Sharing the field among bonds: the XYZ model in a field on a square

Each site has a spin ½ with Pauli matrices X, Y, Z, and a string is a product of these. Enclose the lowest eigenvalue E₀ of
  (a) H = 3X₁X₂ − 2Y₁Y₂ + Z₁Z₂ + 2X₁X₄ − Y₁Y₄ − Z₁Z₄ − 2X₂X₃ − Y₂Y₃ − Z₂Z₃ + 3X₃X₄ − 2Y₃Y₄ + Z₃Z₄ − 8Z₁ − 3Z₂ − 3Z₃ − 8Z₄
  (b) H = 2X₁X₂ − Y₁Y₂ + 2X₁X₄ − Y₁Y₄ + 2X₂X₃ − Y₂Y₃ + 2X₃X₄ − Y₃Y₄ − 6Z₁ − 6Z₂ − 6Z₃ − 6Z₄
  (c) H = 4X₁X₂ − Y₁Y₂ + Z₁Z₂ + 4X₁X₄ − Y₁Y₄ + Z₁Z₄ + 4X₂X₃ − Y₂Y₃ + Z₂Z₃ + 4X₃X₄ − Y₃Y₄ + Z₃Z₄ − Z₁ − Z₂ − Z₃ − Z₄

Bounds are rounded outwards (lower ones down, upper ones up). Percentages come from the rounded numbers as printed.

(a) Giving each term its own lowest eigenvalue, E₀ ≥ −42. On one bond, ZZ = q = ±1 is conserved, so YY = −qXX and the second Z is q times the first. That leaves two anticommuting strings, so xXX + yYY + zZZ with fields −b and −b′ has the lowest level qz − √((x − qy)² + (b + qb′)²), listed below for q = 1 and then −1. Each site's field may be divided among its bonds so as to raise the total. Split H into the left sides of
  3X₁X₂ − 2Y₁Y₂ + Z₁Z₂ − (13/2)Z₁ − (3/2)Z₂ ≥ min(1 − √(5² + 8²), −1 − √(1² + 5²)) = 1 − √89
  2X₁X₄ − Y₁Y₄ − Z₁Z₄ − (3/2)Z₁ − 3Z₄ ≥ min(−1 − √(3² + (9/2)²), 1 − √(1² + (3/2)²)) = −1 − 3√13/2
  −2X₂X₃ − Y₂Y₃ − Z₂Z₃ − (3/2)Z₂ ≥ min(−1 − √(1² + (3/2)²), 1 − √(3² + (3/2)²)) = −1 − √13/2
  3X₃X₄ − 2Y₃Y₄ + Z₃Z₄ − 3Z₃ − 5Z₄ ≥ min(1 − √(5² + 8²), −1 − √(1² + 2²)) = 1 − √89
So E₀ ≥ −2√13 − 2√89 ≥ −26.0791.

For an upper bound, start from the state with Z₁ = Z₂ = Z₃ = Z₄ = 1. With c = cos θ and s = sin θ, U = exp(iθG/2) has U†PU = cP + i·sPG if P anticommutes with G. Apply U in turn for
  G = Y₃X₄, c₁ = 12/13, s₁ = 5/13
  G = X₁Y₂, c₂ = 12/13, s₂ = 5/13
  G = X₁Y₄, c₃ = 40/41, s₃ = 9/41
Only products of the fixed strings have nonzero means in the starting state, so ⟨X₁X₂⟩ = −s₂ = −5/13, ⟨Y₁Y₂⟩ = s₂c₃ = 200/533, ⟨Z₁Z₂⟩ = ⟨Z₃Z₄⟩ = c₃ = 40/41, ⟨X₁X₄⟩ = −c₁s₃ = −108/533, ⟨Y₁Y₄⟩ = c₂s₃ = 108/533, ⟨Z₁Z₄⟩ = ⟨Z₂Z₃⟩ = c₁c₂ = 144/169, ⟨X₂X₃⟩ = ⟨Y₂Y₃⟩ = 0, ⟨X₃X₄⟩ = −s₁c₃ = −200/533, ⟨Y₃Y₄⟩ = s₁ = 5/13, ⟨Z₁⟩ = c₂c₃ = 480/533, ⟨Z₂⟩ = c₂ = 12/13, ⟨Z₃⟩ = c₁ = 12/13, ⟨Z₄⟩ = c₁c₃ = 480/533. This gives ⟨H⟩ = 3·(−5/13) − 2·(200/533) + 40/41 + 2·(−108/533) − 108/533 − 144/169 − 144/169 + 3·(−200/533) − 2·(5/13) + 40/41 − 8·(480/533) − 3·(12/13) − 3·(12/13) − 8·(480/533) ≤ −24.1075.

Hence −26.0791 ≤ E₀ ≤ −24.1075, a gap of 8.2% of the trial energy's depth below the spectrum's mean (at 0). Numerically (uncertified) E₀ ≈ −24.2216, so the lower bound has 94% of the slack.

(b) Term by term, E₀ ≥ −36. Split H into the left sides of
  2X₁X₂ − Y₁Y₂ − 3Z₁ − 3Z₂ ≥ min(−√(3² + 6²), −√(1² + 0²)) = −3√5
  2X₁X₄ − Y₁Y₄ − 3Z₁ − 3Z₄ ≥ −3√5
  2X₂X₃ − Y₂Y₃ − 3Z₂ − 3Z₃ ≥ −3√5
  2X₃X₄ − Y₃Y₄ − 3Z₃ − 3Z₄ ≥ −3√5
So E₀ ≥ −12√5 ≥ −26.8329.

For an upper bound, start from the state with Z₁ = Z₂ = Z₃ = Z₄ = 1. Apply U in turn for
  G = X₁Y₄, c₁ = 24/25, s₁ = 7/25
  G = Y₂X₃, c₂ = 24/25, s₂ = 7/25
  G = X₁Y₂, c₃ = 24/25, s₃ = 7/25
  G = Y₃X₄, c₄ = 24/25, s₄ = 7/25
Then ⟨X₁X₂⟩ = −c₂s₃ = −168/625, ⟨Y₁Y₂⟩ = c₁s₃ = 168/625, ⟨X₁X₄⟩ = −s₁ = −7/25, ⟨Y₁Y₄⟩ = s₁c₃c₄ + s₂s₃s₄ = 7/25, ⟨X₂X₃⟩ = −s₂c₃c₄ − s₁s₃s₄ = −7/25, ⟨Y₂Y₃⟩ = s₂ = 7/25, ⟨X₃X₄⟩ = −c₂s₄ = −168/625, ⟨Y₃Y₄⟩ = c₁s₄ = 168/625, ⟨Z₁⟩ = c₁c₃ = 576/625, ⟨Z₂⟩ = c₂c₃ = 576/625, ⟨Z₃⟩ = c₂c₄ = 576/625, ⟨Z₄⟩ = c₁c₄ = 576/625. This gives ⟨H⟩ = 2·(−168/625) − 168/625 + 2·(−7/25) − 7/25 + 2·(−7/25) − 7/25 + 2·(−168/625) − 168/625 − 6·(576/625) − 6·(576/625) − 6·(576/625) − 6·(576/625) = −25.4112.

Hence −26.8329 ≤ E₀ ≤ −25.4112, a gap of 5.6% of the trial energy's depth below the spectrum's mean (at 0). Numerically E₀ ≈ −25.4735, so the lower bound has 96% of the slack.

(c) Term by term, E₀ ≥ −28. Split H into the left sides of
  4X₁X₂ − Y₁Y₂ + Z₁Z₂ − (1/2)Z₁ − (1/2)Z₂ ≥ min(1 − √(5² + 1²), −1 − √(3² + 0²)) = 1 − √26
  4X₁X₄ − Y₁Y₄ + Z₁Z₄ − (1/2)Z₁ − (1/2)Z₄ ≥ 1 − √26
  4X₂X₃ − Y₂Y₃ + Z₂Z₃ − (1/2)Z₂ − (1/2)Z₃ ≥ 1 − √26
  4X₃X₄ − Y₃Y₄ + Z₃Z₄ − (1/2)Z₃ − (1/2)Z₄ ≥ 1 − √26
So E₀ ≥ 4 − 4√26 ≥ −16.3961.

For an upper bound, take these blocks side by side (unnormalized, with Z = 1 on ↑):
  6|↑↑⟩ − 5|↑↓⟩ + 5|↓↑⟩ − 5|↓↓⟩ on sites 1 and 2, with ⟨X₁⟩ = 110/111, ⟨Y₁⟩ = ⟨Y₂⟩ = 0, ⟨Z₁⟩ = ⟨Z₂⟩ = ⟨Z₁Z₂⟩ = 11/111, ⟨X₂⟩ = ⟨X₁X₂⟩ = −110/111, ⟨Y₁Y₂⟩ = 10/111
  6|↑↑⟩ − 5|↑↓⟩ + 5|↓↑⟩ − 5|↓↓⟩ on sites 3 and 4, with ⟨X₃⟩ = 110/111, ⟨Y₃⟩ = ⟨Y₄⟩ = 0, ⟨Z₃⟩ = ⟨Z₄⟩ = ⟨Z₃Z₄⟩ = 11/111, ⟨X₄⟩ = ⟨X₃X₄⟩ = −110/111, ⟨Y₃Y₄⟩ = 10/111
A term's mean is the product of its parts' means in the blocks. This gives ⟨H⟩ = 4·(−110/111) − 10/111 + 11/111 + 4·(110/111)·(−110/111) + (11/111)·(11/111) + 4·(−110/111)·(110/111) + (11/111)·(11/111) + 4·(−110/111) − 10/111 + 11/111 − 11/111 − 11/111 − 11/111 − 11/111 ≤ −16.1431.

Hence −16.3961 ≤ E₀ ≤ −16.1431, a gap of 1.6% of the trial energy's depth below the spectrum's mean (at 0). Numerically E₀ ≈ −16.2033, so the lower bound has 76% of the slack.